Relaxation rate of a birth–death process with cooperatively repressed production

A count n = 0, 1, 2, … rises by one at rate b(n) = 0.2n(n − 1) + 50/(n² + 1) (pairwise autocatalysis + cooperatively repressed production) and falls by one at rate d(n) = 0.5n(n + 3) + 6 min(n, 3) (recombination with an excess partner + service). Bound the generator's gap Δ, with no cut-off on n.

Bounds are rounded outwards (lower ones down, upper ones up), and the constant B in Hardy's inequality is rounded up. Percentages come from the printed bounds.

For any observable f, the differences f(n+1) − f(n) decay under a tridiagonal matrix whose row n is −d(n), a(n) = b(n) + d(n+1), −b(n+1). Constants drop out, so its lowest level is Δ. A positive trial vector with successive ratios v(n) gives Chen's Barta-type bound Δ ≥ inf κ(n), κ = a(n) − d(n)/v(n−1) − b(n+1)v(n).
With v = 1, κ = (3n⁵ + 16n⁴ + 29n³ + 36n² + 526n + 270)/[5(n² + 1)(n² + 2n + 2)] for n ≥ 3, and runs 33, 23.6, 14.2, 498/85, 5.418, 5.572, 5.951, …. Its least value is at n = 4, so Δ ≥ 5.41.
With v = 7/4, κ = (9n⁶ + 171n⁵ + 1693n⁴ + 3197n³ − 846n² + 17026n + 4470)/[140(n² + 1)(n² + 2n + 2)] for n ≥ 3, and runs 14.25, 673/35, 16.8, 13.4, 14.7, 16.3, …. Its least value is at n = 3, so Δ ≥ 13.4.

From π(n+1)/π(n) = b(n)/d(n+1), the equilibrium π runs 0.048, 0.301, 0.442, 0.170, 0.033, 0.0046, …, with median 2. Hardy's inequality gives Δ ≥ 1/(4B), where B is the largest product of a tail's probability and the resistance Σ1/(πb) between it and the median. From the unrounded π, the largest on each side are 0.349 × 0.133 for n ≤ 1 and 0.209 × 0.217 for n ≥ 3. So Δ ≥ 1/(4 × 0.0465) ≥ 5.37.

To force κ ≥ x, take p(n) = b(n+1)v(n) from the pivots p(n) = a(n) − x − b(n)d(n)/p(n−1):
n | b | d | a | p at x = 15.9, rounded down | at 16.1, up
0 | 50 | 0 | 58 | 42.1 | 41.9
1 | 25 | 8 | 42 | 21.3 | 21.2
2 | 10.4 | 17 | 37.4 | 13.1 | 13
3 | 6.2 | 27 | 38.2 | 9.52 | 9.23
4 | 454/85 | 32 | 3684/85 | 9.48 | 8.73
5 | 77/13 | 38 | 662/13 | 11.2 | 9.05
6 | 272/37 | 45 | 2233/37 | – | 7.7
7 | 9.4 | 53 | 71.4 | – | −9.4
As p(5) ≥ (3/2)b(6), continue with v = 3/2. Then κ(6 + j) − 15.9 ≥ (2j⁶ + 106j⁵ + 1929j⁴ + 16396j³ + 67147j² + 110670j + 19500)/[30(j² + 12j + 37)(j² + 14j + 50)] ≥ 0, so Δ ≥ 15.9. The pivot −9.4 shows that a finite block has a level at or below 16.1, so Δ ≤ 16.1.

The same two tests, with x optimized:
pivots kept | tail v | Δ ≥ | Δ ≤ | width over the best upper bound | seconds
2 | 20/9 | 14.1 | 33.8 | 123% | 0.1
4 | 2 | 15.44 | 18.9 | 22% | 0.1
6 | 3/2 | 15.955 | 16.42 | 2.9% | 0.1
8 | 9/7 | 15.9977 | 16.057 | 0.37% | 0.1
10 | 7/6 | 16.0011 | 16.0083 | 0.045% | 0.1
12 | 10/9 | 16.0013 | 16.0022 | 0.0056% | 0.1
14 | 11/10 | 16.0013 | 16.0015 | 0.0012% | 0.2

So 16.0013 ≤ Δ ≤ 16.0015, a width of 0.0012% of the upper bound. Hardy reaches 34% of that bound, and v = 7/4 reaches 84%. The test function n has ⟨b⟩/Var n ≈ 15.8/0.829, about 1.19 times that bound (uncertified).